CO₂²¹⁺ as an obtuse triangle: a lower bound from the local energy, built term by term

An electron moves around these fixed nuclei, with positions (x, y, z) in bohr:
  1: charge 6 at (−0.126, 0.03, 0)
  2: charge 8 at (0.009, 0.32, 0)
  3: charge 8 at (0.043, −0.333, 0)
E is the ground-state energy. In atomic units, without the constant repulsion between the nuclei, H = −∇²/2 + V, where V is the sum over the nuclei of −(charge)/(distance from the nucleus). Write Δ for ∇².
A variational calculation with many Gaussians gives E ≈ −68.299 (computed). The task is to prove a lower bound without a basis set.

Terms that are alike share a coefficient, and are written as sums:
  Σ is over all the nuclei
  Σ_A is over nucleus 1
  Σ_B is over nucleus 2
  Σ_C is over nucleus 3
  Σ_K is over the pair (1, 2), 0.32 apart
  Σ_L is over the pair (1, 3), 0.40 apart
  Σ_M is over the pair (2, 3), 0.65 apart
Inside a sum, a is the electron's distance from the first nucleus and b from the second. So |∇a| = 1 and Δa = 2/a, and c = ∇a·∇b is the cosine of the angle between the directions to the two nuclei. Also r² = x² + y² + z².

The local energy of φ = exp(−S) is
  W = Hφ/φ = V + ΔS/2 − |∇S|²/2.
For any state ψ, integration by parts gives ⟨ψ|H − W|ψ⟩ = ∫|∇ψ − ψ∇φ/φ|²/2 ≥ 0, so E ≥ inf W (Barta's inequality). Here S must be finite inside the region. It may have cusps, but no kink across a surface, which would add a delta function to W. W is concave in the coefficients of S, so optimizing them is a convex problem with one constraint for each configuration, and only a few constraints are active. Adding a multiple of f to S changes W at the rate Δf/2 − ∇S·∇f. It can raise the best bound by at most its coefficient times the sum of these rates, weighted by the active constraints' Lagrange multipliers. Limits are for ε → 0⁺. Where W diverges, the constraint is that its leading coefficient is not negative, and the rates are those of that coefficient. The rates use the printed coefficients. Multipliers and optimized values are only computed. The multipliers add up to 1, apart from those where W diverges, and negligible ones are left out. “Proved” means that W ≥ the bound was verified for all configurations by interval arithmetic on boxes, with 1/r as a coordinate far away, and with each pole bounded through its coefficient. Proved bounds are rounded down, and the gaps and their percentages come from the bounds and E as printed.

Start with S = α Σ_A(a) + β Σ_B(a) + γ Σ_C(a), a product of orbitals on all the nuclei. W's poles at the nuclei must not be negative, so α ≥ 6, β ≥ 8 and γ ≥ 8. But far away all the ∇a are parallel, so |∇S|² tends to at least 484, and the best bound is only −242. S needs each cusp only near its own nucleus.

Each new term comes from a scan of simple ones, with additive constants sized from the variational calculation. Every candidate in turn is added, with all the coefficients roughly optimized, and one is picked by how close its bound comes to the computed E, with a penalty for a long formula. The other candidates shown are sampled afterwards, favouring those that gain, but leaving out any that beat it or nearly tie. Pairs of the candidates shown are tried too, though some may be skipped. A pair is kept only if it looks clearly better than those tried that include the term picked and have no tiny coefficient. The search also tries dropping a term that it added earlier, or changing any additive constant in it. These tries are reported only when they are adopted.

Round 1. About 350 candidates are tried for a term δf, including these:
  f = Σ_K(a/(0.2 + b)), Δf = Σ_K(2/(a(0.2 + b)) − 2a/(b(0.2 + b)²) − 2c/(0.2 + b)² + 2a/(0.2 + b)³).
  f = ln(Σ(exp(−6a))), for which, with m for the sum, ∇m = Σ((−6 exp(−6a))∇a), Δm = Σ((36 − 12/a) exp(−6a)) and Δf = Δm/m − |∇m|²/m².
  f = 1/Σ(1/(1 + a)), for which, with m for the sum, ∇m = Σ((−1/(1 + a)²)∇a), Δm = Σ(2/(1 + a)³ − 2/(a(1 + a)²)) and Δf = 2|∇m|²/m³ − Δm/m².
  f = Σ_L(1/(a² + b²)), Δf = Σ_L(−12/(a² + b²)² + 8a²/(a² + b²)³ + 8b²/(a² + b²)³ + 16abc/(a² + b²)³).
With all the coefficients optimized again:
  f | best δ | bound
  Σ_K(a/(0.2 + b)) | −2.2 | −186.2
  ln(Σ(exp(−6a))) | −1.4 | −71.3
  1/Σ(1/(1 + a)) | 85 | −74.8
  Σ_L(1/(a² + b²)) | no gain (meaning under about 1% of what is left to gain)
Keep ln(Σ(exp(−6a))), so that S = α Σ_A(a) + β Σ_B(a) + γ Σ_C(a) + δ ln(Σ(exp(−6a))).
With δ = −1.42, γ = 0.4, β = 1 and α = 0.2, E ≥ −71.5 is proved, which leaves a gap of 3.2 to the computed E.
At the optimum, the active constraints are:
  (1) (−0.125, 0.307, 0), 0.13 from nucleus 2: multiplier 0.64
  (2) (0.06, 0.12, 0.1), 0.23 from nuclei 1 and 2: multiplier 0.29
  (3) (0.04, −0.37, 0), 0.037 from nucleus 3: multiplier 0.07

Round 2. About 320 candidates are tried for a term ηf, including these:
  f = Σ_A(1/(0.03 + a²)), Δf = Σ_A(8a²/(0.03 + a²)³ − 6/(0.03 + a²)²).
  f = Σ_A(√(0.1 + a²)), Δf = Σ_A(3/√(0.1 + a²) − a²/((0.1 + a²)√(0.1 + a²))).
  f = x/(0.03 + r²)², Δf = 24r²x/(0.03 + r²)⁴ − 20x/(0.03 + r²)³.
  f = ln(Σ_A(exp(−8a)) + Σ_B(exp(−8a)) + 0.03 Σ_C(exp(−8a))).
  f = Σ_A(√(0.03 + a²)), Δf = Σ_A(3/√(0.03 + a²) − a²/((0.03 + a²)√(0.03 + a²))).
With all the coefficients optimized again:
  f | rates at (1), (2), (3) | weighted sum | best η | bound
  Σ_A(1/(0.03 + a²)) | 120, 260, 180 | 160 | 0.0070 | −70.41
  Σ_A(√(0.1 + a²)) | 1.3, 0.58, −5.2 | 0.64 | 1.9 | −70.44
  x/(0.03 + r²)² | 74, −2000, 130 | −520 | −0.00045 | −71.33
  ln(Σ_A(exp(−8a)) + Σ_B(exp(−8a)) + 0.03 Σ_C(exp(−8a))) | 6.2, 16, −16 | 7.5 | 0.071 | −70.91
  Σ_A(√(0.03 + a²)) | 1.3, 0.28, −6.2 | 0.48 | 1.4 | −70.82
Keep Σ_A(1/(0.03 + a²)), so that S = α Σ_A(a) + β Σ_B(a) + γ Σ_C(a) + δ ln(Σ(exp(−6a))) + η Σ_A(1/(0.03 + a²)).
With η = 0.007, δ = −1.45, γ = 0.34, β = 0.8 and α = 0.55, E ≥ −70.5 is proved, which leaves a gap of 2.2.
At the optimum, the active constraints are:
  (1) (−0.11, 0.344, 0), 0.12 from nucleus 2: multiplier 0.46
  (2) (0.097, 0.176, 0.086), 0.19 from nucleus 2: multiplier 0.23
  (3) (−0.034, 0.01, 0), 0.094 from nucleus 1: multiplier 0.15
  (4) (0.049, −0.406, 0), 0.073 from nucleus 3: multiplier 0.09
  (5) (−0.01, 0.17, 0), 0.15 from nucleus 2: multiplier 0.07

Round 3. About 320 candidates are tried for a term ζf, including these:
  f = y²/(0.1 + r²), Δf = 2/(0.1 + r²) − 14y²/(0.1 + r²)² + 8r²y²/(0.1 + r²)³.
  f = Σ_B(ln(0.1 + a²)), Δf = Σ_B(6/(0.1 + a²) − 4a²/(0.1 + a²)²).
  f = ln(Σ_A(exp(−4a)) + Σ_B(exp(−4a)) + 0.03 Σ_C(exp(−4a))).
  f = ln(Σ_A(exp(−4a)) + Σ_B(exp(−4a)) + 0.1 Σ_C(exp(−4a))).
With all the coefficients optimized again:
  f | rates at (1), (2), (3), (4), (5) | weighted sum | best ζ | bound
  y²/(0.1 + r²) | −8.9, 4.4, 10, −18, 0.30 | −3.2 | −0.16 | −70.12
  Σ_B(ln(0.1 + a²)) | 7.3, 2.7, 6.0, −22, 18 | 4.2 | 0.12 | −70.03
  ln(Σ_A(exp(−4a)) + Σ_B(exp(−4a)) + 0.03 Σ_C(exp(−4a))) | 2.8, 5.6, −15, 28, −14 | 1.9 | 0.080 | −70.34
  ln(Σ_A(exp(−4a)) + Σ_B(exp(−4a)) + 0.1 Σ_C(exp(−4a))) | 2.9, 5.6, −15, 20, −14 | 1.2 | 0.094 | −70.35
Keep Σ_B(ln(0.1 + a²)), so that S = α Σ_A(a) + β Σ_B(a) + γ Σ_C(a) + δ ln(Σ(exp(−6a))) + η Σ_A(1/(0.03 + a²)) + ζ Σ_B(ln(0.1 + a²)).
With ζ = 0.12, η = 0.006, δ = −1.44, γ = 0.4, β = 0.6 and α = 0.41, E ≥ −70.09 is proved, which leaves a gap of 1.8.

Round 4. About 310 candidates are tried for a term κf, including these:
  f = ln(Σ_A(exp(−10a)) + Σ_B(exp(−10a)) + 5 Σ_C(exp(−10a))).
  f = Σ_M(ab/(0.5 + a + b)), Δf = Σ_M(2a/(b(0.5 + a + b)) + 2b/(a(0.5 + a + b)) + 2c/(0.5 + a + b) − 2a(2 + c)/(0.5 + a + b)² − 2b(2 + c)/(0.5 + a + b)² + 4ab(1 + c)/(0.5 + a + b)³).
  f = ln(Σ(1/(1 + a)²)), for which, with m for the sum, ∇m = Σ((−2/(1 + a)³)∇a), Δm = Σ(6/(1 + a)⁴ − 4/(a(1 + a)³)) and Δf = Δm/m − |∇m|²/m².
  f = ln(Σ(1/(0.2 + a²))), for which, with m for the sum, ∇m = Σ((−2a/(0.2 + a²)²)∇a), Δm = Σ(8a²/(0.2 + a²)³ − 6/(0.2 + a²)²) and Δf = Δm/m − |∇m|²/m².
  f = Σ_L(ln(0.03 + ab)), Δf = Σ_L(2a/(b(0.03 + ab)) + 2b/(a(0.03 + ab)) + 2c/(0.03 + ab) − a²/(0.03 + ab)² − b²/(0.03 + ab)² − 2abc/(0.03 + ab)²).
  f = ln(Σ(a)), for which, with m for the sum, ∇m = Σ((1)∇a), Δm = Σ(2/a) and Δf = Δm/m − |∇m|²/m².
With all the coefficients optimized again:
  f | best κ | bound
  ln(Σ_A(exp(−10a)) + Σ_B(exp(−10a)) + 5 Σ_C(exp(−10a))) | 0.10 | −69.73
  Σ_M(ab/(0.5 + a + b)) | 0.98 | −69.84
  ln(Σ(1/(1 + a)²)) | no gain
  ln(Σ(1/(0.2 + a²))) | −0.18 | −69.99
  Σ_L(ln(0.03 + ab)) | −0.016 | −69.99
  ln(Σ(a)) | −0.055 | −70.00
Keep ln(Σ_A(exp(−10a)) + Σ_B(exp(−10a)) + 5 Σ_C(exp(−10a))), so that S = α Σ_A(a) + β Σ_B(a) + γ Σ_C(a) + δ ln(Σ(exp(−6a))) + η Σ_A(1/(0.03 + a²)) + ζ Σ_B(ln(0.1 + a²)) + κ ln(Σ_A(exp(−10a)) + Σ_B(exp(−10a)) + 5 Σ_C(exp(−10a))).
With κ = 0.1, ζ = 0.15, η = 0.006, δ = −1.643, γ = 0.33, β = 0.55 and α = 0.23, E ≥ −69.76 is proved, which leaves a gap of 1.5.
At the optimum, the active constraints are:
  (1) (−0.065, 0.292, 0), 0.079 from nucleus 2: multiplier 0.39
  (2) (0.05, 0.26, 0.22), 0.23 from nucleus 2: multiplier 0.35
  (3) (0.12, −0.01, 0.18), 0.31 from nucleus 1: multiplier 0.11
  (4) (0.029, −0.416, 0), 0.084 from nucleus 3: multiplier 0.07
  (5) (−0.16, −0.04, 0), 0.078 from nucleus 1: multiplier 0.07
  (6) (−0.04, 0, 0), 0.091 from nucleus 1: multiplier 0.01

Round 5. About 300 candidates are tried for a term νf, including these:
  f = Σ_C(1/(0.01 + a²)), Δf = Σ_C(8a²/(0.01 + a²)³ − 6/(0.01 + a²)²).
  f = 1/(0.1 + r²), Δf = 8r²/(0.1 + r²)³ − 6/(0.1 + r²)².
  f = ln(Σ(1/(0.1 + a)²)), for which, with m for the sum, ∇m = Σ((−2/(0.1 + a)³)∇a), Δm = Σ(6/(0.1 + a)⁴ − 4/(a(0.1 + a)³)) and Δf = Δm/m − |∇m|²/m².
  f = Σ_C(ln(0.01 + a²)), Δf = Σ_C(6/(0.01 + a²) − 4a²/(0.01 + a²)²).
  f = Σ_K(ln(0.03 + ab)), Δf = Σ_K(2a/(b(0.03 + ab)) + 2b/(a(0.03 + ab)) + 2c/(0.03 + ab) − a²/(0.03 + ab)² − b²/(0.03 + ab)² − 2abc/(0.03 + ab)²).
  f = Σ_C(ln(0.1 + a²)), Δf = Σ_C(6/(0.1 + a²) − 4a²/(0.1 + a²)²).
  f = ln(Σ_A(exp(−15a)) + 0.1 Σ_B(exp(−15a)) + Σ_C(exp(−15a))).
With all the coefficients optimized again:
  f | rates at (1), (2), (3), (4), (5), (6) | weighted sum | best ν | bound
  Σ_C(1/(0.01 + a²)) | 14, 33, 110, 1200, −60, −120 | 110 | no gain
  1/(0.1 + r²) | −6.6, 73, 62, 100, −15, −320 | 33 | 0.0019 | −69.69
  ln(Σ(1/(0.1 + a)²)) | −20, 30, 20, 16, −11, −12 | 5.1 | 0.013 | −69.69
  Σ_C(ln(0.01 + a²)) | −1.04, −8.76, −4.22, 27.7, 21.7, 30.0 | −0.18 | no gain
  Σ_K(ln(0.03 + ab)) | 22, −26, −19, −27, 15, 19 | −3.3 | −0.012 | −69.70
  Σ_C(ln(0.1 + a²)) | −0.158, −6.48, 0.201, 10.9, 16.3, 21.1 | −0.19 | no gain
  ln(Σ_A(exp(−15a)) + 0.1 Σ_B(exp(−15a)) + Σ_C(exp(−15a))) | −10, 86, 72, −27, −75, −79 | 26 | 0.023 | −69.45
Keep ln(Σ_A(exp(−15a)) + 0.1 Σ_B(exp(−15a)) + Σ_C(exp(−15a))), so that S = α Σ_A(a) + β Σ_B(a) + γ Σ_C(a) + δ ln(Σ(exp(−6a))) + η Σ_A(1/(0.03 + a²)) + ζ Σ_B(ln(0.1 + a²)) + κ ln(Σ_A(exp(−10a)) + Σ_B(exp(−10a)) + 5 Σ_C(exp(−10a))) + ν ln(Σ_A(exp(−15a)) + 0.1 Σ_B(exp(−15a)) + Σ_C(exp(−15a))).
With ν = 0.02, κ = 0.1, ζ = 0.15, η = 0.0046, δ = −1.69, γ = 0.4, β = 0.55 and α = 0.12, E ≥ −69.49 is proved, which leaves a gap of 1.2.

In all, S = 0.12 Σ_A(a) + 0.55 Σ_B(a) + 0.4 Σ_C(a) − 1.69 ln(Σ(exp(−6a))) + 0.0046 Σ_A(1/(0.03 + a²)) + 0.15 Σ_B(ln(0.1 + a²)) + 0.1 ln(Σ_A(exp(−10a)) + Σ_B(exp(−10a)) + 5 Σ_C(exp(−10a))) + 0.02 ln(Σ_A(exp(−15a)) + 0.1 Σ_B(exp(−15a)) + Σ_C(exp(−15a)))
gives E ≥ −69.49. The gap is 1.7% of the binding energy, −E.